Enclosing the natural occupation numbers of 4-borylphenol

4-Borylphenol, C₆H₇BO, is the planar ring C(OH)–CH–CH–C(BH₂)–CH–CH, numbered 1 to 6 in that order, with O7 on C1 and B8 on C4. The ring atoms lie on a circle in the yz plane, with z pointing from its centre to C1 and numbers increasing from +z towards +y, and outside bonds are radial (120° angles within substituents, O–H turned towards the next ring atom). It has C1–C2 = 1.41, C2–C3 = 1.39, C3–C4 = 1.42, C4–C5 = 1.42, C5–C6 = 1.39, C6–C1 = 1.40, C1–O7 = 1.34, C4–B8 = 1.54, O–H = 0.97, C–H = 1.09 and B–H = 1.19 Å. Ĥ is the Coulomb Hamiltonian of 8 π electrons (48 more are frozen) in 8 orbitals: π₁² π₂² π₃² π₄² of Hartree–Fock (RHF) in cc-pVDZ, and the 4 virtual π combinations closest to the STO-3G space. Its rounded integrals define a finite-basis problem, not the continuum one. Energies are in mEh, with totals counted from E(RHF) = −330.844 Eh. The Fock levels are π₁ −601 (66% on O7), π₂ −481 (20% on C4), π₃ −347 (28% on C2), π₄ −318 (32% on C4), π₅ 159 (46% on B8), π₆ 237 (28% on C3), π₇ 316 (39% on B8) and π₈ 476 (24% on C4). Percentages are uncertified weights of orbitals on atoms and, below, of vectors in excitations i → a of the RHF determinant (only the largest are listed).

ψ is the lowest of 1764 ¹A′ states (in Cs), and n₁ ≥ … ≥ n₈ are the eigenvalues of its spin-summed one-electron density matrix. Given sharp floors L under its energy and β under the next level, bound them from the energies E and occupations of trial states φ: the normalized Møller–Plesset wavefunctions through a given order. Bounds are rounded outwards. Widths are taken from the printed bounds; other table entries, intermediate steps and diagnostics use unrounded values.

As an exception, sums of occupations come from their rounded bounds. The margin (±) from Weyl's inequality is rounded up.

The second ¹A′ level (42% π₃ → π₅), rounded down, is β = 168. A verified Cholesky factorization of Ĥ − β plus a rank-one term proves that only ψ lies below it (this step needs the whole matrix, and is not timed below). A converged Temple bound gives L ≈ −62.91642. By Eckart, the angle between φ and ψ has sin²θ ≤ (E − L)/(β − L). Half of any orbital's occupation is a probability, sin²α, and no measurement separates two states by more than their angle, so α moves by at most θ. By min–max this holds for each n_k.

Order 2 lies 4.0367 above L, so θ ≤ arcsin √(4.0367/230.916) ≈ 0.1327. Its n₅ = 0.0436 has α = 0.1482, so ψ's lies between 2 sin²(0.1482 − θ) and 2 sin²(0.1482 + θ), in [0.0004, 0.1536]. Its n₄ = 1.9570 has α = 1.4237, so ψ's lies between 2 sin²(1.4237 − θ) and 2 sin²(1.4237 + θ), in [1.847, 2]. Weyl's inequality with the trace distance gives only n₅ = 0.0436 ± 0.265, which does not even prove it positive. The last column divides by the uncertified true n₅ = 0.0727.
φ | dimension | ms to find φ | E − L | θ ≤ | true θ (uncertified) | n₄ of φ | of ψ | n₅ of φ | of ψ | width/n₅
RHF | 1 | <0.1 | 62.9 | 0.550 | 0.30 | 2 | [1.455, 2] | 0 | [0, 0.545] | 7.5
order 1 | 153 | 2 | 13.3 | 0.243 | 0.15 | 1.9763 | [1.762, 2] | 0.0240 | [0, 0.239] | 3.3
order 2 | 1195 | 4 | 4.04 | 0.133 | 0.086 | 1.9570 | [1.847, 2] | 0.0436 | [0.0004, 0.1536] | 2.1
order 3 | 1747 | 6 | 1.28 | 0.0745 | 0.049 | 1.9447 | [1.885, 1.983] | 0.0561 | [0.017, 0.116] | 1.4
order 4 | 1764 | 7 | 0.399 | 0.0416 | 0.027 | 1.9372 | [1.905, 1.963] | 0.0636 | [0.037, 0.096] | 0.81
order 6 | 1764 | 9 | 0.0352 | 0.0124 | 0.0079 | 1.9305 | [1.921, 1.940] | 0.0704 | [0.061, 0.080] | 0.26
order 8 | 1764 | 11 | 0.00243 | 0.00325 | 0.0019 | 1.9287 | [1.9262, 1.9311] | 0.0723 | [0.0698, 0.0747] | 0.067

With order 8's θ ≤ 0.00325:
occupation | φ's natural orbital | in φ | α | in ψ
n₁ | 82% π₁ | 1.9986 | 1.5442 | [1.99821, 1.99891]
n₂ | 85% π₂ | 1.9672 | 1.4423 | [1.9654, 1.9688]
n₃ | 95% π₄ | 1.9328 | 1.3865 | [1.9304, 1.9352]
n₄ | 100% π₃ | 1.9287 | 1.3808 | [1.9262, 1.9311]
n₅ | 100% π₆ | 0.0723 | 0.1912 | [0.0698, 0.0747]
n₆ | 66% π₅ | 0.0683 | 0.1858 | [0.0659, 0.0707]
n₇ | 81% π₈ | 0.0300 | 0.1227 | [0.0284, 0.0316]
n₈ | 52% π₇ | 0.0023 | 0.0338 | [0.00186, 0.00275]

The weak occupations, from n₅ on, add up to [0.165, 0.180], while 8 less the others gives [0.165, 0.180]. Between 0.02 and 1.98, a common rule for choosing active orbitals, lie n₂ to n₇, and provably no others. Lowering L by 0.1 would widen n₅ to [0.057, 0.089], by 1 to [0.031, 0.130] and by 10 to [0, 0.299].